19 free fermions in a dodecomino

· · · A B ·
· · · C D E
F G H I J ·
K · · L · ·

A to L are unit squares. Spinless fermions fill the lowest 19 levels λₙ of the continuum −∇² in their union, which has hard walls. Bound each level and the total energy. Do these levels obey Pólya's conjecture?

Bounds are rounded outwards (lower ones down, upper ones up), and the levels' ratios to Pólya's bound are rounded down. Gaps and percentages come from the printed bounds.

With area 12, the Li–Yau bound on the sum is 2π×19²/12 ≥ 189.0. Cutting the region into rectangles, and freeing each side that isn't entirely wall, lowers every level. A rectangle's levels are π² times the sum of (half-waves/length)² along x and y:

piece | size | hard on | levels/π²
ABCD | 2×2 | left, top | (1/4)² + (1/4)² = 1/8; (1/4)² + (3/4)² = 5/8; (3/4)² + (1/4)² = 5/8; (3/4)² + (3/4)² = 9/8; (1/4)² + (5/4)² = 13/8; (5/4)² + (1/4)² = 13/8; (3/4)² + (5/4)² = 17/8; (5/4)² + (3/4)² = 17/8; too high: (1/4)² + (7/4)² = 25/8
E | 1×1 | right, bottom, top | (1/2)² + 1 = 5/4; too high: (3/2)² + 1 = 13/4
FK | 1×2 | left, bottom, top | (1/2)² + (1/2)² = 1/2; (1/2)² + 1 = 5/4; too high: (1/2)² + (3/2)² = 5/2
GH | 2×1 | bottom, top | 0 + 1 = 1; (1/2)² + 1 = 5/4; 1 + 1 = 2; too high: (3/2)² + 1 = 13/4
IJ | 2×1 | right | (1/4)² + 0 = 1/16; (3/4)² + 0 = 9/16; (1/4)² + 1 = 17/16; (3/4)² + 1 = 25/16; (5/4)² + 0 = 25/16; too high: (5/4)² + 1 = 41/16
L | 1×1 | left, right, bottom | 1 + (1/2)² = 5/4; too high: 1 + (3/2)² = 13/4

Hard partitions raise every level:

piece | size | levels/π²
ABCDIJ | 2×3 | (1/2)² + (1/3)² = 13/36; (1/2)² + (2/3)² = 25/36; 1 + (1/3)² = 10/9; (1/2)² + 1 = 5/4; 1 + (2/3)² = 13/9; 1 + 1 = 2; (1/2)² + (4/3)² = 73/36; (3/2)² + (1/3)² = 85/36; (3/2)² + (2/3)² = 97/36; 1 + (4/3)² = 25/9; (1/2)² + (5/3)² = 109/36; (3/2)² + 1 = 13/4; too high: 1 + (5/3)² = 34/9
E, K, L | 1×1 | 1 + 1 = 2; too high: 1 + 2² = 5
FGH | 3×1 | (1/3)² + 1 = 10/9; (2/3)² + 1 = 13/9; 1 + 1 = 2; (4/3)² + 1 = 25/9; too high: (5/3)² + 1 = 34/9

Crouzeix–Raviart levels μₙ on triangles of diameter at most h give 1/λₙ ≤ 1/μₙ + (0.1893h)² (Liu). This proves λ₂₁ ≥ 31.6, which lets the Lehmann–Goerisch method turn 20 piecewise polynomial Ritz functions into lower bounds. Level by level, there are four lower bounds and two upper ones:

n | ≥ cut | ≥ enclosing 6×4 box | ≥ Liu | ≥ Lehmann | ≤ Ritz | ≤ partitioned
1 | 0.61 | 0.89 | 3.09 | 3.12002 | 3.12004 | 3.57
2 | 1.23 | 1.71 | 5.95 | 5.99907 | 5.99909 | 6.86
3 | 4.93 | 2.74 | 8.37 | 8.45149 | 8.45153 | 10.97
4 | 5.55 | 3.08 | 9.30 | 9.39038 | 9.39042 | 10.97
5 | 6.16 | 3.56 | 10.29 | 10.38344 | 10.38348 | 12.34
6 | 6.16 | 4.93 | 11.65 | 11.73108 | 11.73111 | 14.26
7 | 9.86 | 5.00 | 12.63 | 12.71373 | 12.71375 | 14.26
8 | 10.48 | 5.82 | 14.34 | 14.44459 | 14.44463 | 19.74
9 | 11.10 | 6.64 | 14.81 | 14.92972 | 14.92975 | 19.74
10 | 12.33 | 6.85 | 15.58 | 15.68912 | 15.68915 | 19.74
11 | 12.33 | 7.47 | 17.63 | 17.76771 | 17.76775 | 19.74
12 | 12.33 | 8.01 | 19.55 | 19.73920 | 19.73921 | 19.74
13 | 12.33 | 9.32 | 19.60 | 19.74183 | 19.74188 | 20.02
14 | 15.42 | 9.93 | 21.35 | 21.57949 | 21.57958 | 23.31
15 | 15.42 | 10.14 | 22.44 | 22.68781 | 22.68795 | 26.60
16 | 16.03 | 10.48 | 24.85 | 25.14316 | 25.14345 | 27.42
17 | 16.03 | 10.96 | 25.86 | 26.17511 | 26.17551 | 27.42
18 | 19.73 | 12.33 | 27.83 | 28.17955 | 28.18039 | 29.89
19 | 20.97 | 12.33 | 28.15 | 28.50971 | 28.51066 | 32.08

Below, bracketing sums the cut and partitioned columns, and the finer Liu row and the last row sum theirs. The other rows are separate runs. Rows with a polynomial degree use Lehmann–Goerisch and Ritz, on meshes that are plain or graded towards the re-entrant corners. Liu's totals are compared with the last upper bound.

method | size | total ≥ | total ≤ | gap/upper | time
bracketing | 6 and 5 pieces | 209 | 359 | 42% | –
Liu, h = 0.35 | 532 edges | 278.4 | – | 12% | 60 ms
Liu, h = 0.088 | 9040 edges | 313.2 | – | 1.0% | 1.6 s
degree 2 | 149 functions | no bound, as Ritz value 20 is 33.20 | 331.4 | – | 10 ms
degree 3 | 367 functions | 308.1 | 317.5 | 3.0% | 50 ms
degree 3, graded | 979 functions | 313.9 | 316.8 | 0.92% | 0.1 s
degree 5, graded | 4571 functions | 316.3762 | 316.3794 | 0.0010% | 0.5 s

Pólya's λₙ ≥ 4πn/12 holds for all 19: in order, the levels are at least 2.97, 2.86, 2.69, 2.24, 1.98, 1.86, 1.73, 1.72, 1.58, 1.49, 1.54, 1.57, 1.45, 1.47, 1.44, 1.50, 1.47, 1.49, 1.43 times as high. Summed, it would give 198.9, or 63% of the last upper bound.